A Delsarte–Yudin test of the cross-polytope in 12 dimensions as a ground state of 1/r³ on S¹¹

N = 24 classical particles lie on the unit sphere in ℝ¹², and r is the chord between two. The energy E sums 1/r³ over all 276 pairs, and E₀ is its minimum. The candidate is the vectors in ℝ¹² with 1 entry ±1 and any others 0, normalized.

Bounds are rounded outwards (lower ones down, upper ones up).

A vector that shares j nonzero positions with a given one, i of them with the opposite sign, can be chosen in C(1, j) C(j, i) C(11, 1 − j) 2^(1 − j) ways, and the inner product is j − 2i.

With t = x·y = 1 − r²/2, a pair has f(t) = 1/(2 − 2t)^(3/2). The zonal polynomials of S¹¹ are P₁ = t, P₂ = (12t² − 1)/11, P₃ = (14t³ − 3t)/11, P₄ = (224t⁴ − 84t² + 3)/143, … Decimals are calculated from unrounded values, and then rounded.
t | partners n | f | P₂ | P₃ | P₄
−1 | 1 | 0.125 | 1 | −1 | 1
0 | 22 | 0.3535534 | −1/11 | 0 | 3/143
So E/N = ½ Σ n f = 3.951587. The candidate's structure factors S_k = 1 + Σ n P_k are S₁ = 0, S₂ = 0, S₃ = 0, S₄ = 32/13, so it's a 3-design. Any configuration's S_k are sums of squares, and for h = Σ c_k P_k,
2E/N = 24c₀ − h(1) + Σ n (f − h) + Σ_(k≥1) c_k S_k.
A bound needs h ≤ f and c₁, c₂, … ≥ 0.

Equality needs h to touch f at each of the candidate's values of t, tangentially except at −1. That takes degree 2, which the design's strength covers. The divided differences of f at −1, 0, 0 are
order 0: 0.125, 0.3535534, 0.3535534
order 1: 0.2285534, 0.5303301
order 2: 0.3017767
Newton's products expand as
t + 1 = 1 + P₁
(t + 1)t = 1/12 + P₁ + (11/12) P₂
So h = 0.3787014 + 0.5303301 P₁ + 0.2766286 P₂. The slack f − h = (t + 1)t² f⁽³⁾(ξ)/6 is nonnegative, like every derivative of f.

Hence E₀/N ≥ (24c₀ − h(1))/2 ≈ (24 × 0.3787014 − 1.18566)/2. Both slack sums vanish exactly on the candidate, so it is a ground state, and 3.95158 ≤ E₀/N ≤ 3.95159. Newton's products have no negative coefficient on P₁, P₂, …, so the proof works for every f with nonnegative derivatives: the candidate is universally optimal in Cohn and Kumar's sense.

Lower degrees give 3.81 (degree 1, contacts at −0.043).